The ground-state spin of Mn₈ as a closed ladder of 4 rungs with crossed diagonals

All 8 sites are Mn²⁺ (s = 5/2). H = Σ J Sᵢ·Sⱼ over 20 bonds (model values, cm⁻¹):
J = 6 on 1–2, 1–4, 1–6, 1–8, 2–3, 2–5, 2–7, 3–4, 3–6, 3–8, 4–5, 4–7, 5–6, 5–8, 6–7, 7–8
J = 2 on 1–5, 2–6, 3–7, 4–8
Without diagonalizing, which total spin from 0 to 20 has the least energy E(S)? M is the total Sᶻ.

Bounds are rounded outwards (lower ones down, upper ones up). Differences and the percentage come from the printed bounds.

Lieb–Mattis fails on the loop 1–2–5–1, with its 3 antiferromagnetic bonds. A best collinear state turns 2, 4, 6, 8 down and frustrates 1–5, 2–6, 3–7, 4–8, for an energy −650 + 2×50 = −550 and |M| = 0.

S(A) sums the spins on the sites A, and a ⊗ b → c gives the sizes of two spins and of their sum. In a coupled state Sᵢ acts as gᵢS(A) (projection theorem), with g = 1 at first. Joining A to B adds the energy K times the product S(A)·S(B), where K = Σ J gᵢgⱼ over the bonds between them:
  Align S(1,3,5,7) to 10: g = 1/4, inner bonds 2×2×6.25 = 25.
  Align S(2,4,6,8) to 10: g = 1/4, inner bonds 2×2×6.25 = 25.
  S(1,3,5,7) with S(2,4,6,8), 10 ⊗ 10 → 0: product (0 − 110 − 110)/2 = −110, K = 16×6×(1/4)×(1/4) = 6, energy −660.
So min E ≤ 2×25 − 660 = −610, with S = 0. DMRG finds nothing lower, which leaves E(0) ≤ −610. Any sector with a lower bound above that is out.

Split H − 12M into solvable pieces, whose minima add up to a lower bound. M′ is a piece's own M:
  0.5 S(1,2,5,6)² − M′ is least at spin 0: 0.5×0 − 1×0 = 0; likewise S(1,4,5,8)², S(2,3,6,7)² and S(3,4,7,8)²
  5 S(1,3,5,7)·S(2,4,6,8) − 10M′ is least at 10 ⊗ 10 → 1: 5×(−109) − 10×1 = −555
Bonds in several pieces get their full J: 5 + 1 = 6 on 1–2; 2×1 = 2 on 1–5 (and bonds equivalent by symmetry). The pieces' fields total 10 + 2×1 = 12 on every site. Subtract the squares' s(s+1) terms, 70. The sum is −555 − 70 = −625, so at M = S, E(S) ≥ −625 + 12S. That reaches −610 at S ≈ 1.25, and excludes S ≥ 2.

A moment bound minimizes ⟨H⟩ requiring only ⟨O†O⟩ ≥ 0 for spin polynomials O of a given degree (at degree 3, scalars and vectors on connected sites), and that S² acts as S(S+1) in the moments used. Optimality adds two facts about a sector's lowest state: ⟨[H, Sᵢ·Sⱼ×Sₖ]⟩ = 0, and ⟨[O, [H, O]]⟩ ≥ 0 for O = Σ c Sᵢ·Sⱼ. Certified bounds on E(S) (costs are for S = 0):
S | multiplets | degree 1 (3 moments, <0.1 s) ≥ | degree 2 (22, <0.1 s) ≥ | + optimality (22, <0.1 s) ≥ | + degree 3 (102, 1 s) ≥ | trial ≤
0 | 2666 | −770.01 | −610.01 | −610.01 | −610.01 | −610.00
1 | 7700 | −764.01 | −604.01 | −604.01 | −604.01 | −603.99
The spins not listed are already excluded.

Degree 1 removes none; degree 2 removes S = 1. E(0) is enclosed to 0.01 cm⁻¹ (0.0016% of 610). So the ground state has S = 0, as the collinear state suggests. The lowest level of another spin lies between −604.01 + 610 = 5.99 and −603.99 + 610.01 = 6.02 cm⁻¹ higher.

Uncertified, symmetrized ⟨Sᵢ·Sⱼ⟩ at S = 0 in the last relaxation (trial state in brackets), for one bond of each symmetry class: −6.88 (−6.88) on 1–2, 6.25 (6.25) on 1–5.